Linear He₃⁵⁺ along a magnetic field of 2.4e8 T

Nuclei of charges 2, 2 and 2 are fixed on the z axis at −0.3, 0 and 0.3, at distances r₁, r₂ and r₃ from the electron. In atomic units the nonrelativistic electron has H = ½(p + A)² − 500 − 2/r₁ − 2/r₂ − 2/r₃, with A = 500(−y, x, 0), so B = 1000, and the lowest Landau level is at 0. In the 3D continuum, enclose E, the lowest level with L_z = −3.

Bounds, including those on constants and percentages, are rounded outwards (lower ones down, upper ones up), as are the least and greatest depths. Gaps and percentages come from the printed numbers.

A share 0.033 of p²/2 holds the united charge's level n = 4 at −1.125/0.033, and lowers the Landau level by 2000(1 − √0.967) ≈ 33.3, so E ≥ −67.4.

The Landau level n costs 1000n. Let Vₙ(z) be the attraction's element between levels 0 and n. A unit charge at the origin has V₀ = √500·[(15 − 18ζ² + 12ζ⁴ − 8ζ⁶)g + 30ζ − 16ζ³ + 8ζ⁵]/48, with ζ = √500·|z| and g = √π exp(ζ²) erfc ζ. That peaks at (5/16)√(500π) ≤ 12.39, where (Vₙ/V₀)² = 1/16, 9/640 and 5/1024 for n = 1, 2, 3, and falls as 1/|z| − 0.004/|z|³. On n ≥ 1, a computed matrix norm gives 1/r ≤ 0.43n√B, so the attraction uses at most 6·0.43/√1000 ≤ 0.082 of those levels' cost. Completing the square on them puts E between the lowest levels of the 1D wells V₀ (of all the nuclei) and
  W = V₀ + Y/0.918,  Y = Σ Vₙχₙ over all n ≥ 1.
Freezing z gives χₙ = Vₙ/(1000n), and Schur's test allows the smoothed χₙ = (1000n + ½p_z²)⁻¹Vₙ. The table's Y is summed from unrounded Vₙ.
z | axial attraction | V₀ | V₁ | V₂ | frozen Y | smoothed Y
0 | ∞ | 37.6 | 6.45 | 2.9 | 0.048 | 0.041
0.15 | 31.1 | 27.4 | 1.45 | 0.19 | 0.0021 | 0.0024
0.3 | ∞ | 34.5 | 6.34 | 2.9 | 0.046 | 0.040
0.3225 | 98.3 | 32.8 | 5.52 | 2.4 | 0.034 | 0.031
0.345 | 53.3 | 29.9 | 4.04 | 1.4 | 0.018 | 0.017
0.39 | 30.2 | 24.0 | 1.90 | 0.42 | 0.0037 | 0.0042
0.48 | 17.8 | 16.6 | 0.509 | 0.049 | 2.6e-4 | 2.9e-4
0.75 | 9.02 | 8.91 | 0.0535 | 9.8e-4 | 2.9e-6 | 2.9e-6
2.1 | 2.90 | 2.89 | 0.00140 | 1.7e-6 | 2.0e-9 | 2.0e-9

The nodes of u″ = −q²u, q² = 2(depth + ε), count the levels below ε. Take ε = −29.1 with the frozen W's greatest depth in each step, and ε = −25.7 with V₀'s least. Start from u′(0) = 0, by symmetry, and carry q and u′/u unrounded.
z | greatest | q | final u′/u | least | q | final u′/u
0 to 0.04 | 37.7 | 4.15 | −0.694 | 34.7 | 4.24 | −0.727
0.04 to 0.06 | 34.8 | 3.38 | −0.936 | 32.5 | 3.69 | −1.01
0.06 to 0.09 | 32.7 | 2.68 | −1.19 | 29.8 | 2.86 | −1.30
0.09 to 0.13 | 29.9 | 1.26 | −1.31 | 27.7 | 2.00 | −1.54
0.13 to 0.21 | 28.8 | 0.775i | −1.41 | 27.3 | 1.79 | −2.05
0.21 to 0.25 | 31.8 | 2.32 | −1.73 | 28.7 | 2.45 | −2.50
0.25 to 0.31 | 34.6 | 3.32 | −2.68 | 31.6 | 3.44 | −3.80
0.31 to 0.35 | 34.1 | 3.16 | −3.45 | 29.1 | 2.61 | −4.80
0.35 to 0.4 | 29.2 | 0.447 | −4.18 | 22.8 | 2.41i | −5.93
0.4 to 0.48 | 22.9 | 3.52i | −4.77 | 16.5 | 4.29i | −8.31
Beyond 0.48 the depths 16.7 and 0 add a node if u′/u < −4.98 and −7.17. With 0 and 1 nodes in z > 0, −29.1 ≤ E ≤ −25.7.

With fine steps, and χ₁ to χ_N smoothed and used in the trial f(z)(|0⟩ + Σχₙ|n⟩):
N | lower | upper | gap/binding | seconds
0 | −27.545 | −27.527 | 0.065% | 0.6
1 | −27.5442 | −27.5400 | 0.015% | 0.6
3 | −27.5441 | −27.5411 | 0.011% | 0.7
10 | −27.5441 | −27.5412 | 0.011% | 0.7
Relative gaps use the electron's binding energy at the best upper bound, 27.5412, or about 749 eV. The adiabatic approximation, which keeps V₀ alone, has its level between −27.5291 and −27.5279. So the fine steps account for a gap of at most 0.0044%, and that approximation misses between 0.043% and 0.059% of the binding. The binding energy is overstated 2.4 times by the shared kinetic energy.

The adiabatic state has ⟨V₀⟩ ≈ 30.1 and √⟨z²⟩ ≈ 0.223 (uncertified), and rms distance from the axis √(8/1000) ≈ 0.0894.

At spacing R the nuclei repel with 10/R:
R | E from | to | total from | to
0.075 | −40.024 | −40.012 | 93.309 | 93.322
0.15 | −35.297 | −35.291 | 31.369 | 31.376
0.225 | −31.004 | −30.999 | 13.440 | 13.446
0.3 | −27.545 | −27.541 | 5.788 | 5.793
0.45 | −22.636 | −22.633 | −0.414 | −0.410
0.6 | −19.482 | −19.480 | −2.816 | −2.813
1.2 | −14.315 | −14.312 | −5.982 | −5.978
These points don't bracket a minimum. A lone He⁺ with L_z = −3 has its lowest level between −10.756 and −10.754, below every total here.